Ground-state bootstrap of an anharmonic well in a magnetic field

A spinless particle of unit mass and charge moves in ℝ², with ħ = 1, in a uniform field B = 1 across the plane. H = ½(p − A)² + V, with A = ½B(−y, x) and
  V = 0.5(x² + y²) + 0.5(x²y − y³/3) + 0.05(x² + y²)².
Bound the ground energy E₀ on both sides.

Bounds, including those on V and trial energies, are rounded outwards (lower ones down, upper ones up). Widths and growth factors come from the printed numbers.

Expanded,
  H = 0.5p_x² + 0.5p_y² − 0.5xp_y + 0.5yp_x + 0.05x⁴ + 0.1x²y² + 0.05y⁴ + 0.5x²y − (1/6)y³ + 0.625x² + 0.625y².
Means are averaged over the symmetry x → −x with complex conjugation. The equations of motion are
  i[H, x] = p_x + 0.5y
  i[H, y] = p_y − 0.5x
  i[H, p_x] = 0.5p_y − 0.2x³ − 0.2xy² − xy − 1.25x
  i[H, p_y] = −0.5p_x − 0.2x²y − 0.2y³ − 0.5x² + 0.5y² − 1.25y
and stationarity gives
  O = x: ⟨p_x⟩ + 0.5⟨y⟩ = 0
  O = p_y: −0.5⟨p_x⟩ − 0.2⟨x²y⟩ − 0.2⟨y³⟩ − 0.5⟨x²⟩ + 0.5⟨y²⟩ − 1.25⟨y⟩ = 0
  O = xy: ⟨xp_y⟩ + ⟨yp_x⟩ − 0.5⟨x²⟩ + 0.5⟨y²⟩ = 0
  O = xp_x: ⟨p_x²⟩ + 0.5⟨xp_y⟩ + 0.5⟨yp_x⟩ − 0.2⟨x⁴⟩ − 0.2⟨x²y²⟩ − ⟨x²y⟩ − 1.25⟨x²⟩ = 0
  O = yp_y: ⟨p_y²⟩ − 0.5⟨xp_y⟩ − 0.5⟨yp_x⟩ − 0.2⟨x²y²⟩ − 0.2⟨y⁴⟩ − 0.5⟨x²y⟩ + 0.5⟨y³⟩ − 1.25⟨y²⟩ = 0
No operator lowers the ground energy, so ⟨O†[H, O]⟩ ≥ 0:
  O = x − iy: −⟨xp_y⟩ + ⟨yp_x⟩ + 0.5⟨x²⟩ + 0.5⟨y²⟩ + 1 ≥ 0
  O = p_x + ip_y: −0.5⟨p_x²⟩ − 0.5⟨p_y²⟩ + 0.2⟨x³p_y⟩ − 0.2⟨x²yp_x⟩ + 0.2⟨xy²p_y⟩ − 0.2⟨y³p_x⟩ − 0.5⟨x²p_x⟩ + ⟨xyp_y⟩ + 0.5⟨y²p_x⟩ + 1.25⟨xp_y⟩ − 1.25⟨yp_x⟩ + 0.4⟨x²⟩ + 0.4⟨y²⟩ + 1.25 ≥ 0
  O = p_x − ip_y: 0.5⟨p_x²⟩ + 0.5⟨p_y²⟩ − 0.2⟨x³p_y⟩ + 0.2⟨x²yp_x⟩ − 0.2⟨xy²p_y⟩ + 0.2⟨y³p_x⟩ + 0.5⟨x²p_x⟩ − ⟨xyp_y⟩ − 0.5⟨y²p_x⟩ − 1.25⟨xp_y⟩ + 1.25⟨yp_x⟩ + 0.4⟨x²⟩ + 0.4⟨y²⟩ + 1.25 ≥ 0
  O = p_x − ix: −⟨p_x²⟩ + 0.5⟨xp_y⟩ − 0.5⟨yp_x⟩ − 0.2⟨x⁴⟩ − 0.2⟨x²y²⟩ − ⟨x²y⟩ − 0.95⟨x²⟩ + 0.1⟨y²⟩ + 0.5⟨y⟩ + 1.125 ≥ 0
  O = p_y − iy: −⟨p_y²⟩ + 0.5⟨xp_y⟩ − 0.5⟨yp_x⟩ − 0.2⟨x²y²⟩ − 0.2⟨y⁴⟩ − 0.5⟨x²y⟩ + 0.5⟨y³⟩ + 0.1⟨x²⟩ − 0.95⟨y²⟩ − 0.5⟨y⟩ + 1.125 ≥ 0
Products of x and p are Weyl-ordered.

The lowest Landau level and V ≥ −0.001, which a sum of squares proves, give E₀ ≥ 0.499. With mixed moments, H equals 1.14 + v†Gv, where the positive pivots of G's Gaussian elimination show that it is a sum of squares:
  v = (ip_y, p_x, y², ixy, x², y, ix, 1), G = [0.5, 0.2129, −0.07094, 0, 0.07094, 0.5867, −0.25, 0; 0.2129, 0.5, 0, −0.1419, 0, 0.25, −0.5867, 0; −0.07094, 0, 0.05, −0.01047, 0.02386, −1/12, 0.00002, −0.03209; 0, −0.1419, −0.01047, 0.05228, 0.01047, −0.00005, 0.1667, 0; 0.07094, 0, 0.02386, 0.01047, 0.05, 0.0833, −0.00002, −0.03209; 0.5867, 0.25, −1/12, −0.00005, 0.0833, 0.68918, −0.2935, 0.00001; −0.25, −0.5867, 0.00002, 0.1667, −0.00002, −0.2935, 0.68918, 0; 0, 0, −0.03209, 0, −0.03209, 0.00001, 0, 0.0334], pivots ≈ 0.50, 0.41, 0.038, 0.0031, 0.0030, 7.4×10⁻⁴, 7.2×10⁻⁴, 0.0055
So E₀ ≥ 1.14.

By themselves, squares O†O with O above weight 2 add nothing, since their leading terms can't cancel. They count in the rows that impose both ⟨O†O⟩ ≥ 0 and ⟨O†[H, O]⟩ ≥ 0. The weights are 1 for x and y and 2 for each momentum. The table has the least and greatest ⟨H⟩ that the constraints allow, for all O up to a weight, from exactly checked semidefinite duals. The width between them is relative to E₀ − min V ≈ 1.18.

constraints | free moments | lower | upper | width | seconds
squares only | 16 | 1.146 | none | — | 0.02
both, weight 2 | 12 | 1.146 | 1.322 | 0.15 | 0.03
both, weight 3 | 26 | 1.17472 | 1.1776 | 0.0024 | 0.06
both, weight 4 | 42 | 1.1753813 | 1.1753911 | 8.3×10⁻⁶ | 0.3
both, weight 5 | 69 | 1.17538330 | 1.17538331 | 8.5×10⁻⁹ | 2

A trial state with 46 oscillator states a mode gives E₀ ≤ 1.17538331. With constraints left out at weight 3, each bound's distance from the opposite end of the best interval, [1.17538330, 1.17538331], grows by the factor in brackets:

restriction | lower | upper
momenta appear in no product | 1.1723 (×4.6) | 1.305 (×58)
no O above weight 2 mixes variables | 1.1729 (×3.7) | 1.209 (×15)
⟨O†[H, O]⟩ ≥ 0 only to weight 2, stationarity kept | 1.146 (×44) | 1.322 (×66)
⟨O†O⟩ only to weight 2 | 1.146 (×44) | 1.270 (×43)

With ⟨H⟩ at most the trial state's energy, the constraints bound other means, beside uncertified values.

mean of | certified at weight 3 | an optimum with squares only
L = xp_y − yp_x | [0.0098, 0.0127] | 0.0082
x² + y² | [0.8331, 0.8388] | 0.87
y | [−0.0010, 0.0009] | 0 within 10⁻⁴
x² − y² | [−0.0019, 0.0022] | 0 within 10⁻⁴
(x² + y²)² | [1.374, 1.415] | 0.75

The trial states (x + iy)ᵐ exp(−(x² + y²)/4v) have energies
  m = 0: 0.25/v + 1.25v + 0.4v² ≤ 1.189 at v = 0.4
  m = 1: 0.5/v − 0.5 + 2.5v + 1.2v² ≤ 1.940 at v = 0.38
At B = 0, weight 3 and a trial state put the ground energy in [1.06863, 1.06956], so the diamagnetic shift is in [0.105823, 0.106754]. In other fields, at weight 3:

B | E₀ | ⟨xp_y − yp_x⟩
0.5 | [1.0960, 1.0996] | [0.0051, 0.0078]
1.5 | [1.2963, 1.2987] | [0.0129, 0.0186]
2 | [1.4510, 1.4529] | [0.0147, 0.0212]